The hyperfine ground state of an organic triplet with 19 nuclei

A spin 1, S₁, has H = Σ A S₁·I (model values, MHz) with 2 × ¹³C (I = 1/2, A = 20), 2 × ¹³C (I = 1/2, A = 15), 4 × ¹H (I = 1/2, A = 3), 4 × ¹H (I = 1/2, A = 2), 2 × ¹H (I = 1/2, A = 1), 2 × ¹⁴N (I = 1, A = −5), 2 × ¹H (I = 1/2, A = −8) and 1 × ¹H (I = 1/2, A = −60). Bound the lowest energy E₀.

Bounds are rounded outwards (lower ones down, upper ones up), term by term in the sums for δ. Errors come from the printed bounds.

E₀ is at least the sum of the minima of H's parts, and for spins a ≤ b a dot product lies between −a(b+1) and ab. Nucleus by nucleus, E₀ ≥ −2×20×(1/2)×(1 + 1) − 2×15×(1/2)×(1 + 1) − 4×3×(1/2)×(1 + 1) − 4×2×(1/2)×(1 + 1) − 2×1×(1/2)×(1 + 1) − 2×5×1×1 − 2×8×1×(1/2) − 60×1×(1/2) = −140.

Call the groups' total spins S₂ to S₉. A star of bonds has no sign problem, so by Perron–Frobenius the ground state has each at its largest size, K = 2×1/2 = 1 for S₂, 2×1/2 = 1 for S₃, 4×1/2 = 2 for S₄, 4×1/2 = 2 for S₅, 2×1/2 = 1 for S₆, 2×1 = 2 for S₇, 2×1/2 = 1 for S₈ and 1/2 for S₉. Lieb–Mattis gives its total spin, S = |1 + 1 + 2 + 2 + 1 − 2 − 1 − 1/2 − 1| = 5/2. The collinear state gives E₀ ≤ −1×(20×1 + 15×1 + 3×2 + 2×2 + 1×1 + 5×2 + 8×1 + 60×1/2) = −94, and group by group E₀ ≥ −20×1×(1 + 1) − 15×1×(1 + 1) − 3×1×(2 + 1) − 2×1×(2 + 1) − 1×1×(1 + 1) − 5×1×2 − 8×1×1 − 60×1×(1/2) = −135.

Slice the couplings into nested layers, each with one coupling to a sum of spins S(…):
  5 S₁·S₂ ≥ −5×1×(1 + 1) = −10
  12 S₁·S(2,3) ≥ −12×1×(2 + 1) = −36
  S₁·S(2,3,4) ≥ −1×1×(4 + 1) = −5
  S₁·S(2,3,4,5) ≥ −1×1×(6 + 1) = −7
  S₁·S(2…6) ≥ −1×1×(7 + 1) = −8
  −5 S₁·S₇ ≥ −5×1×2 = −10
  −8 S₁·S₈ ≥ −8×1×1 = −8
  −60 S₁·S₉ ≥ −60×1×(1/2) = −30
So E₀ ≥ −114.

The negative couplings give at least −48, and the positive ones can be treated better. Split S₁ into 2 spins 1/2, and minimize each alone. For spin 1/2 and A > 0 the ground state has every group up and the central spin down, mixed with single flip-flops. Its energy is −ΣAK/2 − δ, where the secular equation reads δ = Σ A²K/(2ΣAK + 2δ − A). Here 2ΣAK = 92 and A²K = 20²×1 = 400, 15²×1 = 225, 3²×2 = 18, 2²×2 = 8, 1²×1 = 1. The right side falls with δ, so upper and lower bounds alternate, starting from half the largest A:
  δ ≤ 10 gives δ ≥ 400/92 + 225/97 + 18/109 + 8/110 + 1/111 ≥ 4.347 + 2.319 + 0.165 + 0.072 + 0.009 = 6.912
  δ ≥ 6.912 gives δ ≤ 400/85.824 + 225/90.824 + 18/102.824 + 8/103.824 + 1/104.824 ≤ 4.661 + 2.478 + 0.176 + 0.078 + 0.01 = 7.403
  δ ≤ 7.403 gives δ ≥ 400/86.806 + 225/91.806 + 18/103.806 + 8/104.806 + 1/105.806 ≥ 4.6079 + 2.4508 + 0.1734 + 0.0763 + 0.0094 = 7.3178
  δ ≥ 7.3178 gives δ ≤ 400/86.6356 + 225/91.6356 + 18/103.6356 + 8/104.6356 + 1/105.6356 ≤ 4.6171 + 2.4554 + 0.1737 + 0.0765 + 0.0095 = 7.3322
So E₀ ≥ −48 − 2×(92/4 + 7.3322) = −108.6644.

From above, couple spins of sizes a and b to c (a ⊗ b → c), step by step. In a coupled state Sᵢ acts as gᵢS(X) (projection theorem), with g = 1 at first. Joining X to Y adds the energy G times the product S(X)·S(Y), where G = Σ A gᵢgⱼ over the bonds between them:
  Align S(1,7,8,9) to 9/2: g = 1/9 for spin 1/2, 2/9 for spin 1 and 4/9 for spin 2, inner bonds −5×2 − 8×1 − 60×0.5 = −48.
  Align S(2,3) to 2: g = 1/2.
  Align S(4,5,6) to 5: g = 1/5 for spin 1 and 2/5 for spin 2.
  S(1,7,8,9) with S(2,3), 9/2 ⊗ 2 → 5/2: product (8.75 − 24.75 − 6)/2 = −11, G = 20×(2/9)×(1/2) + 15×(2/9)×(1/2) = 35/9, energy −385/9; g scales by (24.75 − 11)/8.75 = 11/7 and −4/7.
  S(1,2,3,7,8,9) with S(4,5,6), 5/2 ⊗ 5 → 5/2: product (8.75 − 8.75 − 30)/2 = −15, G = 3×(22/63)×(2/5) + 2×(22/63)×(2/5) + 1×(1/5)×(22/63) = 242/315, energy −242/21.
So E₀ ≤ −48 − 385/9 − 242/21 = −6445/63, with S = 5/2.

Diagonalizing 5670 states certifies −105.49 ≤ E₀ ≤ −105.48 MHz. Measured from the upper end, and relative to the 11.48 that it gains below the collinear state, the errors are 301% for nuclei, 257% for groups, 74% for layers, 28% for δ and 28% for the coupled state. At total Sᶻ = 5/2, ⟨Sᶻ⟩ ≈ −0.594 for S₁, 0.608 for S₂, 0.637 for S₃, 1.592 for S₄, 1.696 for S₅, 0.929 for S₆, −1.380 for S₇, −0.679 for S₈ and −0.309 for S₉.